Sobolev's inequality for an ellipsoidal well

A particle in three dimensions has H = −∇² − λv (ħ²/2m = 1), with v = e^(−s)/s and s² = 2x² + 2xy + y² + 4z². Enclose the coupling λ* above which it binds.

Bounds are rounded outwards (lower ones down, upper ones up). Their gap and ratio come from the rounded numbers as printed.

Sobolev's inequality ∫|∇ψ|² ≥ 3(π/2)^(4/3)‖ψ‖₆² and Hölder's exclude binding while λ(∫v^(3/2))^(2/3) ≤ 3(π/2)^(4/3). The form s² has the matrix [[2, 1, 0], [1, 1, 0], [0, 0, 4]], with determinant 4 and trace 7. As ∫s²v^(3/2) ds = √6·√π/9, ∫v^(3/2) = 4π·(√6·√π/9)/√4 = 2√6·π^(3/2)/9, and λ* ≥ 3(27π/128)^(1/3) > 2.61.

For a trial function f(s), cut off far out, |∇s|² averages to a third of the trace. Here f = (1 − e^(−3s/2))/s has ∫s²f′² ds = 3/4 and ∫s²vf² ds = ln(25/16), so λ* ≤ (7/3)·(3/4)/(ln(25/16)) = 7/(4 ln(25/16)) < 3.93.

So 2.61 ≤ λ* ≤ 3.93, a gap of 34% of the upper bound. The bounds' ratio is 1.51, of which a factor 1.47 is the arithmetic over the geometric mean of the matrix's eigenvalues.